Completing the square for HeH₇⁸⁺ as a centred hexagonal pyramid

Nucleus 1 (charge 1) is at (0,0,0); nuclei 2–7 (charge 1) are at height z = 0, 1 from the z axis, at azimuths 0°, 60°, …, 300°; nucleus 8 (charge 2) is at (0,0,0.8). They are held fixed. An electron in ℝ³, at distances r₁, …, r₈ from them, has H = −½Δ − 1/r₁ − … − 1/r₇ − 2/r₈ in atomic units. We bound its ground energy E from below by an inequality that holds point by point.

Bounds are rounded outwards (lower ones down, upper ones up), and the proved floor on W also leaves a small margin. Gaps, and the percentages of them closed, come from the printed numbers.

For any real vector field F, ‖∇ψ + Fψ‖² ≥ 0 shows that E is at least the infimum of W = V + ½div F − ½|F|², V being H's potential. With unit vectors uᵢ pointing away from the nuclei, div uᵢ = 2/rᵢ. So F = u₁ + u₂ + u₃ + u₄ + u₅ + u₆ + u₇ + 2u₈ cancels V exactly, but reaches |F| = 9 far away and proves only E ≥ −40.5.

The point group C₆v makes the sites within {2–7} equivalent. The distances are
site | to 1 | to 2 | to 3 | to 4 | to 5 | to 6 | to 7 | to 8
1 | 0 | 1 | 1 | 1 | 1 | 1 | 1 | 0.8
2 | 1 | 0 | 1 | 1.73 | 2 | 1.73 | 1 | 1.28
8 | 0.8 | 1.28 | 1.28 | 1.28 | 1.28 | 1.28 | 1.28 | 0

Keep those cusps but let F = Σ fᵢuᵢ weaken with tᵢ = rᵢ/(rᵢ + 1). Then V + ½div F = Σ [(fᵢ − Zᵢ)/rᵢ + ½uᵢ·∇fᵢ], Zᵢ being the charges. Tuning the coefficients, and then searching among round ones nearby, gives
f₁ = 1 − 1.1t₁ + 0.9t₁² + 1.3t₁(t₂+t₃+t₄+t₅+t₆+t₇) + 4.1t₁t₈,
f₂ = 1 − 2.5t₂ − 5.1t₂² + t₂t₁ + 2t₂(t₃+t₇) + 0.3t₂(t₄+t₆) − 0.8t₂t₅ + 0.3t₂t₈,
f₈ = 2 − 1.9t₈ − 4.4t₈² + 2.2t₈t₁ + 0.4t₈(t₂+t₃+t₄+t₅+t₆+t₇),
and the others by symmetry. Far away every t is 1, so Σ fᵢ = 12.7 + 6×(−1.5) + 0.3 = 4 and W = −8. At some nearer points, in floating point, with W from the two rounded columns before it:
point | all tᵢ | all fᵢ | V + ½div F | ½F² | W
centroid | 0.09 0.50 0.50 0.50 0.50 0.50 0.50 0.41 | 1.42 −0.47 −0.47 −0.47 −0.47 −0.47 −0.47 1.05 | −8.265 | 0.004 | −8.269
midway 1–8 | 0.29 0.52 0.52 0.52 0.52 0.52 0.52 0.29 | 2.25 −0.45 −0.45 −0.45 −0.45 −0.45 −0.45 1.63 | −8.365 | 0.078 | −8.443
midway 1–2 | 0.33 0.33 0.46 0.57 0.60 0.57 0.46 0.49 | 2.70 0.33 −0.26 −0.65 −0.67 −0.65 −0.26 0.98 | −7.459 | 1.096 | −8.555
midway 2–3 | 0.46 0.33 0.33 0.57 0.64 0.64 0.57 0.54 | 3.58 0.36 0.36 −0.70 −0.75 −0.75 −0.70 0.91 | −6.602 | 1.955 | −8.557
midway 2–8 | 0.39 0.39 0.49 0.58 0.61 0.58 0.49 0.39 | 2.92 0.15 −0.31 −0.66 −0.70 −0.66 −0.31 1.41 | −7.300 | 1.367 | −8.667
At a nucleus W stays finite, but can depend on the direction of approach: −8.38 ± 0.33 at 1, −7.13 ± 0.95 at 2 and −7.90 ± 0.18 at 8. The lowest value that a search finds is −8.759, at the distances 0.87, 1.3, 1.0, 1.0, 1.3, 1.6, 1.6, 0.43 from the nuclei. Points prove nothing between them, so interval arithmetic covers space, up to symmetry, with about 100000 boxes, and proves W ≥ −8.77 in all of them and beyond. Hence E ≥ −8.77.

W is concave in the coefficients, so tuning them is a convex problem. The proved floors below come from unrounded coefficients, tuned with a penalty on their size and a margin far away to spare boxes; the last column is the optimum without those, on sample points and uncertified. If ten million boxes give no proof, the penalty is raised, and the table counts only the last try. Gaps are measured from the top of −8.5568 ≤ E ≤ −8.5529, which 17 Sturmian shells give in 2.5 s.
terms in fᵢ | coefficients | E ≥ | gap/(−E) | boxes | time | optimum
tᵢ | 3 | −11.7 | 37% | 2000 | 1.0 s | −11.6
up to tᵢ² | 6 | −10.8 | 26% | 8000 | 0.7 s | −10.7
up to tᵢ⁴ | 12 | −9.3 | 8.7% | 200000 | 1.4 s | −9.27
up to tᵢ², tᵢtⱼ | 15 | −8.67 | 1.4% | 800000 | 13 s | −8.65
up to tᵢ³, tᵢtⱼ | 18 | −8.648 | 1.1% | 2000000 | 31 s | −8.632
up to tᵢ⁴, tᵢtⱼ, tᵢ²tⱼ, tᵢtⱼ² | 39 | −8.597 | 0.52% | 5000000 | 64 s | −8.570

From the optimum −10.7, two more powers of tᵢ close 67% of the gap, and the products tᵢtⱼ instead close 95%. Leaving out one product and its symmetric partners lowers the optimum −8.65 to −8.80 for t₁t₈ (0.8 apart), −8.72 for t₁t₂ (1 apart) and −8.70 for t₂t₈ (1.28 apart), but widens the fourth row's optimal gap by under a fifth for t₂t₃ (1 apart), t₂t₄ (1.73 apart) or t₂t₅ (2 apart).